Order of two Bloch levels at Γ in a hexagonal lattice with space group P6̄

A particle in the infinite continuum has H = −∇² + V, with

V = −0.1 C₁ − 0.05 C₂ + 0.05 C₃
C₁ = cos z
C₂ = [sin x − sin y − sin(x − y)] cos 2z
C₃ = sin(2x − y) − sin(x − 2y) − sin(x + y)

The coordinates are the phases bᵢ·r of the cell's reciprocal basis, so ∇² = ∂x² + ∂x∂y + ∂y² + 0.25∂z², with energies in units of ħ²b₁²/2m. Reciprocal vectors G = (h, j, l) have integer entries, and |G|² = h² + hj + j² + 0.25l².

At Bloch vector k = (0, 0, 0), sector A is even under (x, y, z) → (−x + y, −x, −z). Sector B is odd under (−x + y, −x, −z). Bound their lowest levels, E_A and E_B, and Δ = E_B − E_A.

Bounds and percentage ranges are rounded outwards (lower limits down, upper ones up). Percentages, and bounds on Δ for this V, come from the printed numbers.

Term by term V ≥ −(0.1×1 + 0.05×3 + 0.05×3) = −0.4, and subdividing the cell proves V ≥ v = −0.246.

Sector A has symmetrized waves of kinetic energy 0, 0.25, 1, …, of which eight are needed.

function | kinetic energy t | mean square
f₁ = 1 | 0 | 1
f₂ = cos z | 0.25 | 1/2
f₃ = cos 2z | 1 | 1/2
f₄ = [sin x − sin y − sin(x − y)] cos z | 1.25 | 3/4
f₅ = [sin x − sin y − sin(x − y)] cos 2z | 2 | 3/4
f₆ = sin(2x − y) − sin(x − 2y) − sin(x + y) | 3 | 3/2
f₇ = [sin(2x − y) − sin(x − 2y) − sin(x + y)] cos z | 3.25 | 3/4
f₈ = [sin x − sin y − sin(x − y)] cos 3z | 3.25 | 3/4

C₁f₁ = f₂
C₂f₁ = f₅
C₃f₁ = f₆
Vf₁ = −0.1 f₂ − 0.05 f₅ + 0.05 f₆
C₁f₂ = (1/2) f₁ + (1/2) f₃
C₂f₂ = (1/2) f₄ + (1/2) f₈
C₃f₂ = f₇
Vf₂ = −0.05 f₁ − 0.05 f₃ − 0.025 f₄ + 0.05 f₇ − 0.025 f₈

So f₁ has energy θ = 0, and squared couplings (after normalization) w₂ = 0.1²/2 = 0.005, w₅ = 0.05²×(3/4) = 0.001875 and w₆ = 0.05²×(3/2) = 0.00375. Orthogonal to f₁ and f₂, H ≥ t + v ≥ 1 − 0.246 = 0.754. So E = −0.0213 is a lower bound if the Schur complement of H − E on f₁ and f₂ is nonnegative. Each other function lowers that by at most the product of its couplings over t + v − E, which leaves [[a, b], [b, c]], with
a = 0.0213 − 0.001875/1.7753 − 0.00375/2.7753 ≥ 0.01889
c = 0.13565 − 0.00125/0.7753 − (3/6400)/1.0253 − (3/1280)/3.0253 ≥ 0.1328
b = −0.05
As a > 0 and ac ≥ b², E_A ≥ −0.0213. From above, f₁ + u f₂ has energy (−0.1 u + 0.125 u²)/(1 + 0.5 u²), and u = 0.37 gives E_A ≤ −0.0186.

Sector B starts at t = 0.25, 1, 1.25, …, of which eight are needed.

function | t | mean square
g₁ = sin z | 0.25 | 1/2
g₂ = sin 2z | 1 | 1/2
g₃ = [sin x − sin y − sin(x − y)] sin z | 1.25 | 3/4
g₄ = sin 3z | 2.25 | 1/2
g₅ = [sin(2x − y) − sin(x − 2y) − sin(x + y)] sin z | 3.25 | 3/4
g₆ = [sin x − sin y − sin(x − y)] sin 3z | 3.25 | 3/4
g₇ = [sin(2x − y) − sin(x − 2y) − sin(x + y)] sin 2z | 4 | 3/4
g₈ = [sin x − sin y − sin(x − y)] sin 4z | 5 | 3/4

C₁g₁ = (1/2) g₂
C₂g₁ = −(1/2) g₃ + (1/2) g₆
C₃g₁ = g₅
Vg₁ = −0.05 g₂ + 0.025 g₃ + 0.05 g₅ − 0.025 g₆
C₁g₂ = (1/2) g₁ + (1/2) g₄
C₂g₂ = (1/2) g₈
C₃g₂ = g₇
Vg₂ = −0.05 g₁ − 0.05 g₄ + 0.05 g₇ − 0.025 g₈

Here θ = 0.25, and w₂ = 0.05² = 0.0025, w₃ = 0.025²×(3/2) = 0.0009375, w₅ = 0.05²×(3/2) = 0.00375 and w₆ = 0.025²×(3/2) = 0.0009375. Keeping g₁ and g₂, with E = 0.2437 below 1.25 − 0.246:
a = 0.0063 − 0.0009375/0.7603 − 0.0046875/2.7603 ≥ 0.00336
c = 0.7563 − 0.0025/1.7603 − 0.00375/3.5103 − 0.0009375/4.5103 ≥ 0.7536
b = −0.05
As a > 0 and ac ≥ b², E_B ≥ 0.2437. From above, g₁ + u g₂ has energy (0.25 − 0.1 u + u²)/(1 + u²), and u = 0.066 gives E_B ≤ 0.2467.

So far 0.2623 ≤ Δ ≤ 0.268, which already puts A lower. Now let P project on a sector's n functions of least kinetic energy, listed above or not. Ritz's upper bound ignores the rest. Schur's lower bound keeps the couplings to them, but lowers V to −0.246 among them. Aronszajn's lowers W = V + 0.246 ≥ 0 to WP(PWP)⁻¹PW, and also bounds the second level, which Temple's inequality needs.

sector | n | Ritz (upper) | Schur | Aronszajn | Temple | (upper − best lower)/splitting | time
A | 1 | 0.000 | −0.070 | −0.061 | −0.130 | 23% | 4 ms
A | 5 | −0.0187 | −0.0212 | −0.0212 | −0.0388 | 0.94% | 4 ms
A | 12 | −0.02086 | −0.02099 | −0.02099 | −0.02219 | 0.049% | 5 ms
A | 27 | −0.02097878 | −0.02097920 | −0.02097920 | −0.02099069 | 0.00016% | 7 ms
B | 1 | 0.2500 | 0.2421 | 0.2424 | 0.2343 | 2.9% | 4 ms
B | 4 | 0.2458 | 0.2440 | 0.2440 | 0.2395 | 0.68% | 4 ms
B | 11 | 0.2441961 | 0.2441865 | 0.2441866 | 0.2441469 | 0.0036% | 5 ms
B | 25 | 0.24418767 | 0.24418714 | 0.24418714 | 0.24418234 | 0.00020% | 6 ms

Hence 0.26516592 ≤ Δ ≤ 0.26516687, and A is lower. Among all the levels at this k (uncertified), E_A is band 1 and E_B is band 2.

First-order perturbation theory gives Δ = 0.25. Second order gives 0 − 0.005/0.25 − 0.001875/2 − 0.00375/3 ≈ −0.0221875 for A, which is provably too low, by about 0.46% of |Δ|. For B it gives 0.25 − 0.0025/0.75 − 0.0009375/1 − 0.0046875/3 ≈ 0.2441667, which is provably too low, by 0.0077% to 0.0080% of |Δ|.

With λV in place of V, the two unrounded second-order sums predict Δ ≈ 0.25 + 0.01635 λ².

λ | predicted | certified Δ
−1 | 0.266 | [0.265, 0.266]
0.25 | 0.251 | [0.251, 0.252]
0.5 | 0.254 | [0.254, 0.255]
1 | 0.266 | [0.265, 0.266]
2 | 0.315 | [0.301, 0.302]
4 | 0.512 | [0.392, 0.393]